Exactly solvable pieces for the spin-1 Heisenberg model on the Cairo pentagonal lattice, J = (1, 1/3)

Spins 1 sit on the infinite Cairo pentagonal lattice (the dual of the tiling 3².4.3.4). Its 2D cell has six sites (A1, A2, B1 to B4), and B2(0,−1) is B2 shifted by (0,−1) cells. Each cell's ten bonds form two symmetry classes:
class 1, J₁ = 1: A1–B1, A1–B2(0,−1), A1–B3, A1–B4, A2–B1(1,0), A2–B2, A2–B3, A2–B4(1,1) (making a connected net)
class 2, J₂ = 1/3: B1–B2, B3–B4(1,0) (making dimers)
H = Σ J Sᵢ·Sⱼ counts each bond once, with ħ = 1. Bound the ground-state energy per site, e.

Decimal bounds are rounded outwards (lower ones down, upper ones up). Gaps and percentages come from the printed numbers.

Let cₖ be the mean of ⟨S·S⟩ over class k. The classes have 4/3 and 1/3 bonds per site, so e = (4/3)c₁ + (1/9)c₂. An operator inequality on a small piece, averaged over its symmetry copies, constrains c₁ and c₂ in any state. Minimizing e under such constraints gives a lower bound. A piece's sites are numbered as listed, and a sum of spins shares its letter with its quantum number.

Single bonds allow −2 ≤ c₁, c₂ ≤ 1, so e ≥ −26/9, with the optimum c = (−2, −2).

Stars.
(a) On the three-arm star {B1, A1, B2, A2(−1,0)}, K = S₂+S₃+S₄ and T = S₁+K give S₁·K = (1/2)T(T+1) − (1/2)K(K+1) − 1, with minimum −4 at (K, T) = (3, 2) (next −3 at (2, 1), then −2 at (1, 0)). Its bonds 1–2, 1–4 (class 1) and 1–3 (class 2) give 2c₁ + c₂ ≥ −4, which the last optimum's −6 violates.
(b) On the four-arm star {A1, B1, B3, B4, B2(0,−1)}, K = S₂+S₃+S₄+S₅ and T = S₁+K give S₁·K = (1/2)T(T+1) − (1/2)K(K+1) − 1, with minimum −5 at (K, T) = (4, 3) (next −4 at (3, 2), then −3 at (2, 1)). Its four bonds of class 1 give 4c₁ ≥ −5, which the last optimum's −8 violates.
By (a) and (b), e = (1/9)(2c₁ + c₂) + (5/18)(4c₁) ≥ −4/9 − 25/18 = −11/6, now at c = (−5/4, −3/2).

Trial states give upper bounds.
Put B1, B2, B3 and B4 down and A1 and A2 up in every cell. Then 8 of 8 and 0 of 2 bonds are antiparallel, so c = (−1, 1) and e ≤ −11/9 < −1.2222.
On each antiparallel bond, with i up and j down, now apply exp(−2iθ SˣᵢSʸⱼ), and write s = sin θ, u = cos θ. These gates commute, and a partner of spin S shortens a site's mean spin by u^(2S). Summing 2S over a site's partners gives m = 8 (A1, A2) and 4 (B1, B2, B3, B4). With g = uᵐ⁻¹, a gated bond's ⟨S·S⟩ is multiplied by gᵢgⱼ + s(gᵢ + gⱼ), and any other's by u^(2S) for each partner that its ends don't share:
  c₁ = −u¹⁰ − su³ − su⁷
  c₂ = u⁸
At s = 0.19, c ≈ (−1.1789, 0.8632) and e ≤ −1.4759.

Each row keeps the pieces above it, except in the last column. Gaps run from the exact fractions above to the −1.4759 of the gated state, relative to its magnitude.
pieces added | inequalities kept for these pieces (the strongest for each left side) | e ≥ | gap | e ≥ from these and single bonds
single bonds | 4 | −2.8889 | 96% | −2.8889
stars | 3 | −1.8334 | 24% | −1.8334
Of the inequalities kept in all rows together, one isn't printed above, as no bound in the table needs it.

So −1.8334 ≤ e ≤ −1.4759. The gated state leaves slack 2.5054 in (a) and 0.2844 in (b). Multiplied by 1/9 and 5/18, that is 78% and 22% of the gap of 0.3575. With e ≤ −1.4759, the inequalities above force −1.250 ≤ c₁ ≤ −0.940.